The ground-state spin of Cr₁₂ as a cubane inside an eight-membered ring

All 12 sites are Cr³⁺ (s = 3/2). H = Σ J Sᵢ·Sⱼ over 26 bonds (model values, cm⁻¹):
J = 16 on 1–3, 2–4
J = 10 on 1–2, 1–4, 1–5, 2–3, 2–7, 3–4, 3–9, 4–11
J = 8 on 1–6, 1–12, 2–6, 2–8, 3–8, 3–10, 4–10, 4–12
J = 4 on 5–6, 5–12, 6–7, 7–8, 8–9, 9–10, 10–11, 11–12
Without diagonalizing, which total spin from 0 to 18 has the least energy E(S)? M is the total Sᶻ.

Bounds are rounded outwards (lower ones down, upper ones up). Differences and the percentage come from the printed bounds.

Lieb–Mattis fails on the loop 1–2–3–1, with its 3 antiferromagnetic bonds. A best collinear state turns 3…7 down and frustrates 10 bonds, for an energy −468 + 2×135 = −198 and |M| = 3. Others tie with it at |M| = 0.

S(A) sums the spins on the sites A, and a ⊗ b → c gives the sizes of two spins and of their sum. In a coupled state Sᵢ acts as gᵢS(A) (projection theorem), with g = 1 at first. Joining A to B adds the energy K times the product S(A)·S(B), where K = Σ J gᵢgⱼ over the bonds between them:
  Align S(2,11) to 3: g = 1/2.
  Align S(4,7) to 3: g = 1/2.
  Align S(6,12) to 3: g = 1/2.
  Align S(8,10) to 3: g = 1/2.
  S₅ with S(6,12), 3/2 ⊗ 3 → 7/2: product (15.75 − 3.75 − 12)/2 = 0, K = 2×4×(1/2) = 4, energy 0; g scales by (3.75 + 0)/15.75 = 5/21 and 16/21.
  S(2,11) with S(4,7), 3 ⊗ 3 → 0: product (0 − 12 − 12)/2 = −12, K = 16×(1/2)×(1/2) + 2×10×(1/2)×(1/2) = 9, energy −108.
  S₃ with S(5,6,12), 3/2 ⊗ 7/2 → 5: product (30 − 3.75 − 15.75)/2 = 5.25, K = 0, energy 0; g scales by (3.75 + 5.25)/30 = 3/10 and 7/10.
  S(8,10) with S₉, 3 ⊗ 3/2 → 7/2: product (15.75 − 12 − 3.75)/2 = 0, K = 2×4×(1/2) = 4, energy 0; g scales by (12 + 0)/15.75 = 16/21 and 5/21.
  S₁ with S(8,9,10), 3/2 ⊗ 7/2 → 5: product (30 − 3.75 − 15.75)/2 = 5.25, K = 0, energy 0; g scales by (3.75 + 5.25)/30 = 3/10 and 7/10.
  S(1,8,9,10) with S(3,5,6,12), 5 ⊗ 5 → 0: product (0 − 30 − 30)/2 = −30, K = 16×(3/10)×(3/10) + 2×10×(1/6)×(3/10) + 4×8×(4/15)×(3/10) = 5, energy −150.
So min E ≤ −108 − 150 = −258, with S = 0. A matrix-product state certifies E(0) ≤ −276.2. Any sector with a lower bound above that is out.

Split H − 25M into solvable pieces and their symmetry images, whose minima add up to a lower bound. M′ is a piece's own M:
  S₁·S(5,6) − 2.5M′ is least at 3/2 ⊗ 3 → 3/2: −6 − 2.5×(3/2) = −9.75 [8 images]
  3 S₁·S(3,6,12) is least at 3/2 ⊗ 9/2 → 3: 3×(−8.25) = −24.75; likewise S₂·S(4,6,8), S₃·S(1,8,10) and S₄·S(2,10,12)
  2 S(1,5,6)² − 10M′ is least at spin 3/2: 2×3.75 − 10×(3/2) = −7.5 [8 images]
  5 S(1,2,3,4)² is least at spin 0: 5×0 = 0
Bonds in several pieces get their full J: 10 + 2×3 = 16 on 1–3; 2×4 + 2×1 = 10 on 1–5; 4 + 3 + 1 = 8 on 1–6 (and bonds equivalent by symmetry). The pieces' fields total 2×10 + 2×2.5 = 25 on every site. Subtract the squares' s(s+1) terms, 255. The sum is −8×9.75 − 4×24.75 − 8×7.5 − 255 = −492, so at M = S, E(S) ≥ −492 + 25S. That reaches −276.2 at S ≈ 8.63, and excludes S ≥ 9.

A moment bound minimizes ⟨H⟩ requiring only ⟨O†O⟩ ≥ 0 for spin polynomials O of a given degree (at degree 3, scalars and vectors on connected sites), and that S² acts as S(S+1) in the moments used. Optimality adds two facts about a sector's lowest state: ⟨[H, Sᵢ·Sⱼ×Sₖ]⟩ = 0, and ⟨[O, [H, O]]⟩ ≥ 0 for O = Σ c Sᵢ·Sⱼ. Certified bounds on E(S) (costs are for S = 0), with a dash where one wasn't run:
S | multiplets | degree 1 (13 moments, <0.1 s) ≥ | degree 2 (330, 0.3 s) ≥ | + optimality (330, 0.5 s) ≥ | + degree 3 (2624, 12 s) ≥ | trial ≤
0 | 52,844 | −366.30 | −285.17 | −284.08 | −279.58 | −276.20
1 | 149,226 | −364.93 | −283.71 | −282.58 | −278.10 | −273.99
2 | 220,286 | −361.15 | −280.13 | −279.06 | −274.64 | –
3 | 256,816 | −355.39 | −274.62 | – | – | –
4 | 258,192 | −347.71 | −267.21 | – | – | –
5 | 231,308 | −338.11 | −257.92 | – | – | –
6 | 187,396 | −326.58 | −246.74 | – | – | –
7 | 138,216 | −313.14 | −233.52 | – | – | –
8 | 93,016 | −297.78 | −217.68 | – | – | –
The spins not listed are already excluded.

Degree 1 removes none; degree 2 removes S = 3 to 8; optimality removes none; degree 3 removes S = 2. E(0) is enclosed to 3.38 cm⁻¹ (1.2% of 276.2). The bounds don't decide between S = 0 and 1. The trial energy for S = 1 is 2.21 cm⁻¹ above that for 0, and E(1) is enclosed to 4.11.

Uncertified, symmetrized ⟨Sᵢ·Sⱼ⟩ at S = 0 in the last relaxation (trial state in brackets), for one bond of each symmetry class: −0.09 (−0.07) on 1–2, −2.66 (−2.68) on 1–3, −2.00 (−1.94) on 1–5, −1.40 (−1.36) on 1–6, −0.67 (−0.72) on 5–6.